Is there a gap in a chain of 4 species with biased exchange?

Each site of an infinite chain has the states |0⟩, |1⟩, |2⟩, |3⟩, and H = Σhᵢ, where hᵢ acts on 2 consecutive sites as P₁ + P₂ + 2P₃ + P₄ + 3P₅ + P₆, with orthogonal projectors on
P₁: |01⟩ − 2|10⟩
P₂: |02⟩ − 2|20⟩
P₃: |12⟩ − 4|21⟩
P₄: |13⟩ − 2|31⟩
P₅: |23⟩ − 4|32⟩
P₆: the span of |11⟩, |22⟩
Bound Δ, the infimum of the positive spectrum over all finite defects and domain walls between zero-energy states.

Lower bounds on the levels εₘ are rounded down.

The moves conserve the counts N(1), N(2) and N(3). Up to period 3, the repeating patterns on which no term acts are 0, 3, 03, 003 and 033.

On 3 sites, h₁+h₂ splits the strings on which it acts into connected classes. Those with the lowest nonzero levels are:
001 010 100 (and 2 more with this spectrum): [[1,−2,0], [−2,5,−2], [0,−2,4]]/5, eigenvalues 0, 3/5, 7/5
011 101 110 (and 2 more with this spectrum): [[6,−2,0], [−2,5,−2], [0,−2,9]]/5, eigenvalues 3/5, 7/5, 2
012 021 102 120 201 210: [[27,−40,−34,0,0,0], [−40,177,0,0,−34,0], [−34,0,85,−34,0,0], [0,0,−34,78,0,−40], [0,−34,0,0,85,−34], [0,0,0,−40,−34,228]]/85, characteristic polynomial x(5x − 3)(5x − 7)(25x³ − 150x² + 271x − 134), eigenvalues 0, 3/5, 0.805, 7/5, 2.30, …
013 031 103: [[2,−2,−2], [−2,4,0], [−2,0,4]]/5, eigenvalues 0, 4/5, 6/5
123 132 213 231 312 321: [[25,−60,−40,0,0,0], [−60,257,0,0,−34,0], [−40,0,177,−34,0,0], [0,0,−34,83,0,−60], [0,−34,0,0,78,−40], [0,0,0,−60,−40,400]]/85, eigenvalues 0, 0.717, 0.846, 2.28, 3.27, …
130 301 310: [[1,0,−2], [0,1,−2], [−2,−2,8]]/5, eigenvalues 0, 1/5, 9/5
230 302 320: [[15,0,−60], [0,17,−34], [−60,−34,308]]/85, characteristic polynomial x(85x² − 340x + 63), eigenvalues 0, 0.195, 3.81

Lower bounds. Let εₘ be the least nonzero level of m consecutive terms with open ends. Terms more than 1 apart commute, so their products are ≥ 0, and ‖h‖ ≤ 3. Squaring the block and adding its translates, as Knabe did, then gives Δ ≥ (mεₘ − 3)/(m − 1), which no length below makes positive. A semidefinite program also looks for a γ for which H² − γH splits into positive m-term pieces and positive distant products, so Δ ≥ γ.
m | largest matrix | εₘ ≥ | in the class of | unknowns in the program | γ | seconds
2 | 6 | 0.1947 | 230 | 7 | fails (≈ −0.11) | 0.05
3 | 12 | 0.0610 | 2300 | 92 | fails (≈ −0.063) | 0.1
4 | 30 | 0.0293 | 23300 | – | not run | 0.1
5 | 90 | 0.00796 | 233000 | – | not run | 0.3

Upper bounds. H maps a finite defect in such patterns only to other shapes and positions of it, and any positive level among these is at least Δ (z is the Bloch phase per step, tried at ±1). A search of hundreds of defects for low levels gave these examples:
- …333 2 333… only hops, in steps of 1. On it 17H = 51 − 12z − 12z⁻¹. At z = 1 this is 27/17.
- …000 1 000… only hops, in steps of 1. On it 5H = 5 − 2z − 2z⁻¹. At z = 1 this is 1/5.
- …0303 1 0303… and …3030 1 3030… form a closed class, which travels in steps of 2. On it 5H = [[8,−2−2z⁻¹], [−2−2z,2]]. Its rank is 1 at z = 1, with null vector (1, 2), but 2 at z = −1. So a band rises continuously from zero, as about 0.32 times the squared change in wave number.

Hence Δ = 0, and no block of any length could give a positive bound.